Rydberg blockade on a 14-site patch of the square lattice, at detuning Δ = 2

14 atoms sit on a square grid of spacing 1 (dots are empty):
  .  .  .  1  .  .
  .  .  .  2  .  .
  .  .  3  4  5  6
  .  .  7  8  .  .
  9 10 11 12  .  .
  .  . 13  .  .  .
  .  . 14  .  .  .
A radius of 1.6 blockades 25 pairs. No such pair may be doubly excited. In units of half the Rabi frequency, H = −Σ σˣᵢ − Δk on the allowed configurations, where k counts excited atoms and Δ = 2. Bound the lowest energy E₀.

Bounds, including those on Hψ/ψ, ⟨k⟩ and the cliques' levels, are rounded outwards (lower ones down, upper ones up). Widths come from the printed bounds.

Keeping the blockade only inside the cliques {1,2}, {3,4,7,8}, {5,6}, {9,10}, {11,12,13}, {14} enlarges the space, which can only lower the energy. Each clique is then a superatom whose drive grows as √size, with lowest level −(2 + √(4 + 4×4))/2 > −3.237, −(2 + √(4 + 4×3))/2 = −3, −(2 + √(4 + 4×2))/2 > −2.733 and −(2 + √(4 + 4×1))/2 > −2.415, so E₀ ≥ −3.237 − 3 − 3×2.733 − 2.415 = −16.851.

Off-diagonal elements are ≤ 0, so E₀ ≥ min Hψ/ψ for any ψ > 0 (Barta). The N(k) configurations with k excitations leave at most F(k) atoms free to be excited. Take ψ = 1ᵏ. Then Hψ/ψ (last column) is lowest for an excited set that leaves the most free:
k | N | such a set | its free atoms | F | −k − 2k − F ≥
0 | 1 | {} | {1…14} | 14 | −14
1 | 14 | {1} | {3…14} | 12 | −15
2 | 66 | {1,6} | {3,4,7…14} | 10 | −16
3 | 136 | {1,6,9} | {3,4,7,8,11,12,13,14} | 8 | −17
4 | 134 | {1,6,9,14} | {3,4,7,8,11,12} | 6 | −18
5 | 60 | {1,3,5,9,14} | {11,12} | 2 | −17
6 | 9 | {1,3,5,9,11,14} | {} | 0 | −18
So this ψ gives E₀ ≥ −18.00. From above, ψ = 2ᵏ weights the rows by N×4ᵏ ≈ 1, 56, 1056, 8704, 34,304, 61,440, 36,864. The unrounded weights give ⟨k⟩ ≥ 4.871, so E₀ ≤ −(2 + 2/2)⟨k⟩ ≤ −14.61.

Now let ψ be any function of k. Barta gives E₀ ≥ −17.41 if every ratio r(k) = ψ(k+1)/ψ(k) has F(k)r(k) ≤ 17.41 − 2k − k/r(k−1). Rounding each down:
  r(0) = 17.41/14 → 1.243
  r(1) = (17.41 − 2 − 1/1.243)/12 → 1.217
  r(2) = (17.41 − 4 − 2/1.217)/10 → 1.176
  r(3) = (17.41 − 6 − 3/1.176)/8 → 1.107
  r(4) = (17.41 − 8 − 4/1.107)/6 → 0.966
  r(5) = (17.41 − 10 − 5/0.966)/2 → 1.117
and finally 17.41 − 12 − 6/1.117 ≈ 0.038 ≥ 0. This is a tridiagonal eigenproblem with squared off-diagonals (k+1)F(k) = 14, 24, 30, 32, 30, 12. Rayleigh's upper bound replaces F(k) by its mean (k+1)N(k+1)/N(k), giving 14, 2²×66/14 ≈ 18.9, 3²×136/66 ≈ 18.5, 4²×134/136 ≈ 15.8, 5²×60/134 ≈ 11.2, 6²×9/60 ≈ 5.40.

Or each excited atom brings its own factor:
atoms | neighbours | factor | true occupation ≈
1, 14 | 1: {2} | 1.83 | 0.84
6, 9 | 6: {5} | 1.42 | 0.61
2, 13 | 2: {1,3,4,5} | 0.72 | 0.003
3, 12 | 3: {2,4,7,8} | 1.24 | 0.56
5, 10 | 5: {2,4,6,8} | 1.29 | 0.19
4, 11 | 4: {2,3,5,7,8} | 1.15 | 0.21
7, 8 | 7: {3,4,8,10,11,12} | 0.48 | 0.004
Of the 420 configurations, none is worse than the first of these three:
  {2,6,7,9,13} excited, none free: −10 − 2/0.72 − 2/1.42 − 1/0.48 ≥ −16.270
  none excited, all free: −2×1.83 − 2×0.72 − 2×1.24 − 2×1.15 − 2×1.29 − 2×1.42 − 2×0.48 ≥ −16.260
  {1} excited, {3…14} free: −2 − 1/1.83 − 2×1.24 − 2×1.15 − 2×1.29 − 2×1.42 − 2×0.48 − 0.72 − 1.83 ≥ −16.257
So E₀ ≥ −16.270, against −18.00 with one factor.

Barta's and Rayleigh's bounds, each optimized separately, with parameters counted after symmetry and widths relative to the 3.4658 that driving provably gains below −12:
  ψ(k), from the two tridiagonal eigenvalues (6 parameters): [−17.4035, −14.6556], 79%
  a factor per excited atom (7 parameters): [−16.2534, −15.4228], 24%
  × a function of k (12 parameters): [−16.0612, −15.4244], 18%
  × a factor per free atom (17 parameters): [−15.5923, −15.4621], 3.8%
  × pair factors at distance 2 in the blockade graph (30 parameters, 0.1 s): [−15.5542, −15.4627], 2.6%
  eigenvector (all 420 configurations): [−15.4659, −15.4658]

Eigenvectors also give E₀ ≥ −14.2748 at Δ = 1.75 and −16.6981 at 2.25. By concavity in Δ, the ground state's ⟨k⟩ lies between 4(15.4658 − 14.2748) = 4.764 and 4(16.6981 − 15.4658) = 4.9292.